Certifying the spin gap of a C₁₁H₁₁ radical with one square in the Hubbard model

The molecule is C₁₁H₁₁, with the SMILES [CH2]C1=C(C=CC=C)C(=C)C1=C. Its 11 carbons, numbered in that order, have one π orbital each, and the 11 bonds are 1–2–…–7, 8–9, 10–11, 2–10, 3–8 and 8–10. The Hamiltonian is H = −t Σ hᵢⱼ + U Σ nᵢ↑nᵢ↓, where hᵢⱼ = Σσ (c†ᵢσ cⱼσ + h.c.) hops along a bond. Here t = 1 and U = 1.5, so energies are in units of t.

For 11 π electrons in this finite lattice model, E(S) is the lowest energy with total spin S. Which spin lies lowest, and by how much?

Bounds are rounded outwards (lower ones down, upper ones up). Gaps and percentages come from the rounded numbers.

The Hückel levels are ±2.438, ±1.658, ±1 (twice), ±0.553 and 0, so 11 free electrons leave an open shell, with one in the orbital at 0. That level is spanned by |1⟩ − |3⟩ + |5⟩ − |7⟩ + |9⟩. Atoms 1, 3, 5, 7, 9 and 10 form one sublattice, against five in the other, so Lieb's theorem gives S = 1/2, but not the size of the gap. The table has the first four of the six possible spins.

S | multiplets | free electrons | E(S) ≤ (Lanczos vector)
1/2 | 104,544 | −13.30 | −9.777
3/2 | 81,675 | −12.19 | −8.958
5/2 | 24,200 | −10.19 | −7.578
7/2 | 2,904 | −8.19 | −6.120

The trial states suggest Δ = E(3/2) − E(1/2) ≈ 0.819, but a positive lower bound on Δ needs a lower bound on E(3/2) above −9.777. We minimize ⟨H⟩ over moments for which ⟨A†B⟩ is a positive semidefinite matrix, and verify the dual solution in interval arithmetic. The sector enters as ⟨A†Z⟩ = 0 for Z = Σnᵢ − 11 and the total Sᶻ − S and S⁺, which annihilate a multiplet's top state. Moments are averaged over particle–hole conjugation and the symmetry (1↔9, 2↔8). Rung 0 draws A and B from 1, cᵢσ, nᵢ, nᵢ↑nᵢ↓, cᵢ↑cᵢ↓ and the spins Sᵢ, and each later rung adds a family, all together with adjoints, spin-rotated images and i ↔ j.

rung | added | moments | seconds | E(1/2) ≥ | E(3/2) ≥ | Δ ≥ | Δ ≤
0 | – | 328 and 328 | 0.3 | −13.299 | −12.193 | −2.416 | 4.341
1 | nᵢ↓cᵢ↑ on the 11 atoms | 443 and 443 | 0.6 | −10.091 | −9.315 | 0.462 | 1.133
2 | Sᶻᵢcⱼ↑ + S⁻ᵢcⱼ↓ on the 11 bonds | 834 and 834 | 2.3 | −9.914 | −9.127 | 0.650 | 0.956
3 | Sᶻᵢcₖ↑ + S⁻ᵢcₖ↓ on the 13 pairs i, k two bonds apart | 1559 and 1559 | 6.6 | −9.864 | −9.094 | 0.683 | 0.906
4 | c†ᵢσ cⱼσ′ and cᵢσ cⱼσ′ on the 11 bonds | 2022 and 2022 | 13 | −9.858 | −9.084 | 0.693 | 0.900
5 | c†ⱼ↓cᵢ↑cᵢ↓ on the 11 bonds | 2783 and 2783 | 31 | −9.845 | −9.041 | 0.736 | 0.887
6 | nᵢcⱼ↑ on the 11 bonds | 3729 and 3729 | 73 | −9.824 | −9.015 | 0.762 | 0.866

Rung 1 is the first to prove Δ > 0, and the last bracket is 13% as wide as the expected gap. For the other spins, rung 1 without the condition on S⁺ gives E(S) ≥ −8.016 for all S ≥ 5/2. So the ground state is a doublet, and these bounds put every other spin at least 0.762 higher. The differences of each rung's two lower bounds, 0.776, 0.787, 0.770, 0.774, 0.804 and 0.809 from rung 1 on, are only estimates. At rung 4, a rotation-invariant mixture with only ⟨S²⟩ ≥ 15/4 has 971 moments and gives E(3/2) ≥ −9.889, a loss of 0.805. Keeping Sᶻ = 3/2 but dropping the condition on S⁺ gives −9.084, with no loss at these digits.

Some uncertified moments at rung 6, beside the symmetry-averaged trial states', are:

moment | S = 1/2, optimum | S = 1/2, trial | S = 3/2, optimum | S = 3/2, trial
⟨Sᶻ₁⟩ | 0.124 | 0.133 | 0.240 | 0.240
⟨Sᶻ₂⟩ | −0.027 | −0.033 | 0.007 | −0.003
⟨Sᶻ₃⟩ | 0.116 | 0.129 | 0.108 | 0.108
⟨Sᶻ₄⟩ | −0.032 | −0.043 | 0.074 | 0.065
⟨Sᶻ₅⟩ | 0.122 | 0.131 | 0.169 | 0.177
⟨Sᶻ₆⟩ | −0.030 | −0.036 | −0.004 | −0.017
⟨Sᶻ₇⟩ | 0.131 | 0.133 | 0.245 | 0.246
⟨Sᶻ₁₀⟩ | 0.012 | 0.014 | 0.091 | 0.097
⟨h₁₂⟩ | 1.514 | 1.534 | 1.266 | 1.287
⟨h₂₃⟩ | 0.826 | 0.820 | 0.771 | 0.755
⟨h₂,₁₀⟩ | 0.691 | 0.670 | 0.915 | 0.935
⟨h₃₄⟩ | 1.161 | 1.158 | 1.258 | 1.296
⟨h₄₅⟩ | 1.306 | 1.322 | 1.034 | 1.016
⟨h₅₆⟩ | 1.039 | 1.019 | 1.208 | 1.213
⟨h₆₇⟩ | 1.553 | 1.578 | 1.316 | 1.344
⟨h₁₀,₁₁⟩ | 1.617 | 1.645 | 0.943 | 0.885
electrons per orbital at −1.000 | 1.945 | 1.945 | 1.892 | 1.917
electrons per orbital at −0.553 | 1.874 | 1.908 | 1.107 | 1.056
electrons per orbital at 0.000 | 1.000 | 1.000 | 1.000 | 1.000
electrons per orbital at 0.553 | 0.126 | 0.092 | 0.893 | 0.944
electrons per orbital at 1.000 | 0.055 | 0.055 | 0.108 | 0.083

For other values of U the first rungs give these lower bounds on Δ.

U | E(1/2) ≤ | E(3/2) ≤ | difference | rung 1 | rung 2 | rung 3 | rung 4
1 | −10.833 | −9.929 | 0.904 | 0.706 | 0.805 | 0.826 | 0.833
2 | −8.837 | −8.095 | 0.742 | 0.236 | 0.513 | 0.556 | 0.568
4 | −6.090 | −5.584 | 0.506 | −0.360 | 0.134 | 0.233 | 0.245
8 | −3.512 | −3.236 | 0.276 | −0.578 | −0.086 | 0.069 | 0.073
16 | −1.838 | −1.700 | 0.138 | −0.417 | −0.094 | 0.034 | 0.036